Order of two Bloch levels at Γ in a tetragonal lattice with space group P4₂/m

A particle in the infinite continuum has H = −∇² + V, with

V = 0.2 C₁ + 0.4 C₂ − 0.2 C₃
C₁ = cos x + cos y
C₂ = sin x sin y cos z
C₃ = cos x cos 3z − cos y cos 3z

The coordinates are the phases bᵢ·r of the cell's reciprocal basis, so ∇² = ∂x² + ∂y² + 0.25∂z², with energies in units of ħ²b₁²/2m. Reciprocal vectors G = (h, j, l) have integer entries, and |G|² = h² + j² + 0.25l².

At Bloch vector k = (0, 0, 0), sector A is even under (x, y, z) → (−x, −y, −z), and odd under (−y, x, −z + π). Sector B is odd under (−x, −y, −z) and (−y, x, z + π). Bound their lowest levels, E_A and E_B, and Δ = E_B − E_A.

Bounds are rounded outwards (lower ones down, upper ones up), and each term in a sum's upper bound is rounded up. Percentages and bounds on Δ come from the printed numbers.

Term by term V ≥ −(0.2×2 + 0.4×1 + 0.2×2) = −1.2, and subdividing the cell proves V ≥ v = −0.566.

Sector A has symmetrized waves of kinetic energy 0.25, 1, 1.25, …, of which six are needed.

function | kinetic energy t | mean square
f₁ = cos z | 0.25 | 1/2
f₂ = cos x cos z + cos y cos z | 1.25 | 1/2
f₃ = sin x sin y | 2 | 1/4
f₄ = cos x cos 2z − cos y cos 2z | 2 | 1/2
f₅ = sin x sin y cos 2z | 3 | 1/8
f₆ = cos x cos 4z − cos y cos 4z | 5 | 1/2

C₁f₁ = f₂
C₂f₁ = (1/2) f₃ + (1/2) f₅
C₃f₁ = (1/2) f₄ + (1/2) f₆
Vf₁ = 0.2 f₂ + 0.2 f₃ − 0.1 f₄ + 0.2 f₅ − 0.1 f₆

So f₁ has energy θ = 0.25, and squared couplings (after normalization) w₂ = 0.2² = 0.04, w₃ = 0.2²/2 = 0.02, w₄ = 0.1² = 0.01, w₅ = 0.2²/4 = 0.01 and w₆ = 0.1² = 0.01. Orthogonal to f₁, H ≥ t + v ≥ 1 − 0.566 = 0.434. By the Schur complement, any E below 0.434 with Σ w/(t + v − E) ≤ θ − E is a lower bound. At E = 0.14 the sum is 0.04/0.544 + 0.03/1.294 + 0.01/2.294 + 0.01/4.294 ≤ 0.074 + 0.024 + 0.005 + 0.003 = 0.106, and θ − E = 0.11, so E_A ≥ 0.14. Temple's inequality, with variance Σw = 0.09 and the second level at least 0.434, gives 0.25 − 0.09/0.184 ≥ −0.24. V averages 0 in f₂, so f₁ + u f₂ has energy (0.25 + 0.4 u + 1.25 u²)/(1 + u²), and u = −0.19 gives E_A ≤ 0.22.

Sector B starts at t = 0.25, 1.25, 2, …, of which five are needed.

function | t | mean square
g₁ = sin z | 0.25 | 1/2
g₂ = cos x sin z + cos y sin z | 1.25 | 1/2
g₃ = cos x sin 2z − cos y sin 2z | 2 | 1/2
g₄ = sin x sin y sin 2z | 3 | 1/8
g₅ = cos x sin 4z − cos y sin 4z | 5 | 1/2

C₁g₁ = g₂
C₂g₁ = (1/2) g₄
C₃g₁ = −(1/2) g₃ + (1/2) g₅
Vg₁ = 0.2 g₂ + 0.1 g₃ + 0.2 g₄ − 0.1 g₅

Here θ = 0.25, and w₂ = 0.2² = 0.04, w₃ = 0.1² = 0.01, w₄ = 0.2²/4 = 0.01 and w₅ = 0.1² = 0.01. E must stay below 1.25 − 0.566 = 0.684. At E = 0.159 the sum is 0.04/0.525 + 0.01/1.275 + 0.01/2.275 + 0.01/4.275 ≤ 0.0762 + 0.0079 + 0.0044 + 0.0024 = 0.0909, and θ − E = 0.091, so E_B ≥ 0.159. Temple's inequality, with variance Σw = 0.07, gives 0.25 − 0.07/0.434 ≥ 0.088. V averages 0 in g₂, so g₁ + u g₂ has energy (0.25 + 0.4 u + 1.25 u²)/(1 + u²), and u = −0.19 gives E_B ≤ 0.212.

So far −0.061 ≤ Δ ≤ 0.072, which leaves the order open. Now let P project on a sector's n functions of least kinetic energy, listed above or not. Ritz's upper bound ignores the rest. Schur's lower bound keeps the couplings to them, but lowers V to −0.566 among them. Aronszajn's lowers W = V + 0.566 ≥ 0 to WP(PWP)⁻¹PW, and also bounds the second level, which Temple's inequality needs.

sector | n | Ritz (upper) | Schur | Aronszajn | Temple | (upper − best lower)/splitting | time
A | 1 | 0.250 | 0.145 | 0.160 | −0.240 | 838% | 3 ms
A | 3 | 0.212 | 0.180 | 0.182 | 0.143 | 279% | 18 ms
A | 7 | 0.1950 | 0.1881 | 0.1882 | 0.1684 | 63% | 4 ms
A | 16 | 0.18938 | 0.18923 | 0.18923 | 0.18830 | 1.4% | 6 ms
A | 39 | 0.1892473 | 0.1892438 | 0.1892438 | 0.1892004 | 0.033% | 11 ms
A | 87 | 0.18924400 | 0.18924399 | 0.18924399 | 0.18924394 | 9.3×10⁻⁵% | 25 ms
B | 1 | 0.250 | 0.159 | 0.170 | 0.125 | 745% | 4 ms
B | 3 | 0.2062 | 0.1985 | 0.1987 | 0.1849 | 70% | 4 ms
B | 7 | 0.2022 | 0.1997 | 0.1997 | 0.1921 | 23% | 4 ms
B | 16 | 0.200012 | 0.199977 | 0.199977 | 0.199772 | 0.33% | 6 ms
B | 37 | 0.1999820 | 0.1999796 | 0.1999797 | 0.1999579 | 0.021% | 10 ms
B | 82 | 0.19997980 | 0.19997979 | 0.19997979 | 0.19997978 | 9.3×10⁻⁵% | 21 ms

Hence 0.01073579 ≤ Δ ≤ 0.01073581, and A is lower. Among all the levels at this k (uncertified), E_A is band 2 and E_B is band 3.

First-order perturbation theory gives Δ = 0, missing the splitting. Second order gives 0.25 − 0.04/1 − 0.03/1.75 − 0.01/2.75 − 0.01/4.75 ≈ 0.18712 for A, which is provably too low, by about 20% of |Δ|. For B it gives 0.25 − 0.04/1 − 0.01/1.75 − 0.01/2.75 − 0.01/4.75 ≈ 0.19854, which is provably too low, by about 13% of |Δ|.

Against E_A ≈ 0.18924, at n = 7 the Ritz value, 0.19495, is 0.00571 too high and the Schur bound, 0.18812, is 0.00112 too low. The omitted part of the state has mean kinetic energy 3.6 and mean potential −0.03 (uncertified), where the bound assumes −0.566. Giving every omitted function the least of their kinetic energies, 3, makes the Schur bound 0.18579, which multiplies its error by 3.1. Using the floor −1.2 instead makes the Schur bound 0.18600, which multiplies its error by 2.9.